Second-order bounds on the dipole moment μ_z of allyl chloride

Allyl chloride, C₃H₅Cl, has the SMILES C=CCCl, whose order numbers its heavy atoms. The conformer taken has these (x, y, z) in Å: C1 (−0.24, −0.44, −1.34), C2 (0.46, −0.23, −0.22), C3 (−0.05, 0.54, 0.95), Cl4 (−0.07, −0.50, 2.42), H on C1 (0.18, −0.98, −2.18), H on C1 (−1.26, −0.07, −1.45), H on C2 (1.48, −0.61, −0.13), H on C3 (0.58, 1.40, 1.18), H on C3 (−1.07, 0.89, 0.78). Ĥ is the Coulomb Hamiltonian of 22 electrons (18 more are frozen) in 13 orbitals: 10a² 11a² 12a² 13a² 14a² 15a² 16a² 17a² 18a² 19a² 20a² of Hartree–Fock (RHF) in cc-pVDZ, and the lowest 2 of the 9 virtual combinations closest to the STO-3G space. Its rounded integrals define a finite-basis problem, not the continuum one. Energies are in Eh, with totals counted from E(RHF) = −576.003 Eh. The Fock levels are 10a −1.052, 11a −0.914 (27% on C3), 12a −0.779 (39% on H), 13a −0.665 (34% on H), 14a −0.620 (26% on C1), 15a −0.591, 16a −0.541 (44% on Cl4), 17a −0.521 (41% on H), 18a −0.436 (84% on Cl4), 19a −0.431 (88% on Cl4), 20a −0.377 (47% on C1), 21a 0.246 (40% on C1) and 22a 0.368 (44% on C3). Percentages are uncertified weights of orbitals on atoms (all H together) and, below, of vectors in excitations i → a of the RHF determinant (only the largest are listed).

ψ is the lowest of 2366 ¹A states (in C₁), and A is the dipole moment μ_z, Σqz over all charges q, about the centre of nuclear charge (in D). Operators are projected on these states. Enclose ⟨A⟩ in ψ with a width quadratic in the error of the trial states φ: the normalized Møller–Plesset wavefunctions through a given order. A sharp floor under the second level may be used. Bounds are rounded outwards. Widths are taken from the printed bounds; other table entries, intermediate steps and diagnostics use unrounded values.

As exceptions, shares of the width and ratios quoted in the text come from the printed numbers. The bound s on the sine of φ's angle to ψ is rounded up.

The one-electron matrix of A has the rounded eigenvalues −8.69, −7.27, −7.24, −3.26, −0.65, 0.28, 1.07, 4.79, 5.47, 7.29, 10.47, 11.14, 13.52, and the frozen electrons add −46.42. Filling the unrounded ones from either end with 11 pairs gives A₋ = −41.9 ≤ A ≤ A₊ = 39.4. The second ¹A level (35% 19a → 21a), rounded down, is β = 0.339. A verified Cholesky factorization of Ĥ − β plus a rank-one term proves that only ψ lies below it (this step needs the whole matrix, and is not timed below). Let E and a be the means in φ, r = (Ĥ − E)φ, σ = ‖r‖ and f = (A − a)φ. By Temple and Eckart, the sine of φ's angle to ψ is at most s = σ/√(σ² + (β − E)²).

For x ⊥ φ, subtracting [Ĥ, |x⟩⟨φ| − |φ⟩⟨x|] from A leaves ⟨A⟩ unchanged since ψ is an eigenstate (the hypervirial theorem). In φ, the mean becomes a′ = a − 2⟨r, x⟩ and the spread ρ = ‖f − Kx‖, where K is Ĥ − E projected off φ. Splitting ψ along and across φ then puts ⟨A⟩ between a′ ∓ 2sρ + s²(A∓ − a′ ∓ 2σ‖x‖), and solving Kx ≈ f removes the term linear in s.

Order 3 has E = −0.0397 and σ = 0.01477, so s = 0.01477/√(0.01477² + 0.3787²) ≈ 0.0390. It has a = −1.793, ‖f‖ = 5.559 and ⟨r, f⟩ = −0.00686. On f, K has mean 0.53851 and root mean square 0.55267, so the best multiple is x = (0.53851/0.55267²) f = 1.76 f, with ρ = 5.559×√(1 − (0.53851/0.55267)²) ≈ 1.25. With x minimizing ρ among m vectors f, Kf, …:
m | ms | ρ | ‖x‖ | a′ | 2sρ | lower | upper
0 | – | 5.56 | 0 | −1.793 | 0.433 | −2.29 | −1.29
1 | 14 | 1.25 | 9.80 | −1.769 | 0.0975 | −1.93 | −1.60
2 | 30 | 0.645 | 10.5 | −1.764 | 0.0503 | −1.88 | −1.65
4 | 50 | 0.158 | 10.8 | −1.763 | 0.0123 | −1.84 | −1.68
8 | 76 | 0.0115 | 10.9 | −1.763 | 0.000894 | −1.83 | −1.69
16 | 120 | 9.51×10⁻⁵ | 10.9 | −1.763 | 7.42×10⁻⁶ | −1.83 | −1.70

At m = 8 the bounds are −1.763 − 0.000894 − 0.00152×(40.14 + 0.32) and −1.763 + 0.000894 + 0.00152×(41.16 + 0.32). The two terms in ρ are then 1.3% of the width, against 87% at m = 0. The last x is 65% 20a → 21a, 14% 16a → 22a and 9.3% 16a → 21a, and its largest contributions to a′ − a are 0.0096 (20a → 21a), 0.0072 (16a → 22a) and −0.0030 (20a² → 21a²).

Diagonalization gives −1.76339, from which these errors are counted. Each row uses the first m within 15% of its best width, and the last column divides its width by 0.162, the distance from RHF's −1.925 to the uncertified true −1.763 (A₋ or A₊ marks a bound no better than that):
φ | dimension | σ | s | error of a | of the last a′ | width at m = 0 | m used | lower | upper | relative width
RHF | 1 | 0.198 | 0.505 | −0.16 | 0.013 | 34 | 2 | −15 | 11 | 160
order 1 | 276 | 0.0741 | 0.196 | −0.15 | 0.0075 | 7.8 | 4 | −3.5 | 0.0 | 22
order 2 | 2366 | 0.0327 | 0.0863 | −0.072 | 0.0014 | 2.7 | 4 | −2.10 | −1.42 | 4.2
order 3 | 2366 | 0.0148 | 0.0390 | −0.030 | 0.00015 | 1.0 | 8 | −1.83 | −1.69 | 0.86
order 4 | 2366 | 0.00659 | 0.0174 | −0.011 | −1.3×10⁻⁶ | 0.42 | 8 | −1.776 | −1.750 | 0.16
order 6 | 2366 | 0.00122 | 0.00323 | −0.00094 | −1.3×10⁻⁶ | 0.073 | 8 | −1.76388 | −1.76290 | 0.0060

From order 1 to order 6, s falls 61-fold, the plain width 110-fold and the corrected one 3600-fold. The RHF value, −1.925361, is first excluded by order 3, and order 6 proves that correlation in this space raises ⟨A⟩ by 0.16148 to 0.16247 D. ⟨A⟩ is negative, as order 2 is the first to prove. Of the uncertified shift, 0.162, changes of occupation (chiefly 15a −0.005, 16a −0.015, 20a −0.062, 21a +0.061 and 22a +0.028) supply −0.101. The other 0.263 is off-diagonal, A_pq times the density matrix, with its largest terms from 21a–22a (2×4.68×0.0161 ≈ 0.15), 18a–20a (2×2.52×(−0.0109) ≈ −0.055) and 16a–22a (2×2.06×0.0129 ≈ 0.053).

Changing C3–Cl4 from 1.80 Å (moving its two sides rigidly), with new orbitals, order 6 gives:
C3–Cl4 | RHF | range | s | m | ρ | a′ | lower | upper
1.60 Å | −1.3 | [−38.2, 40.2] | 0.0018 | 16 | 6.7×10⁻⁵ | −1.27625 | −1.27636 | −1.27612
2.10 Å | −3.26 | [−42.5, 43.8] | 0.0085 | 8 | 0.025 | −2.6663 | −2.6696 | −2.6625
2.40 Å | −4.94 | [−43.5, 48.2] | 0.022 | 8 | 0.052 | −3.585 | −3.606 | −3.560
2.90 Å | −7.99 | [−45.3, 54.2] | 0.077 | 8 | 0.13 | −4.84 | −5.11 | −4.47

So ⟨A⟩ falls at each step from 1.60 Å to 2.90 Å.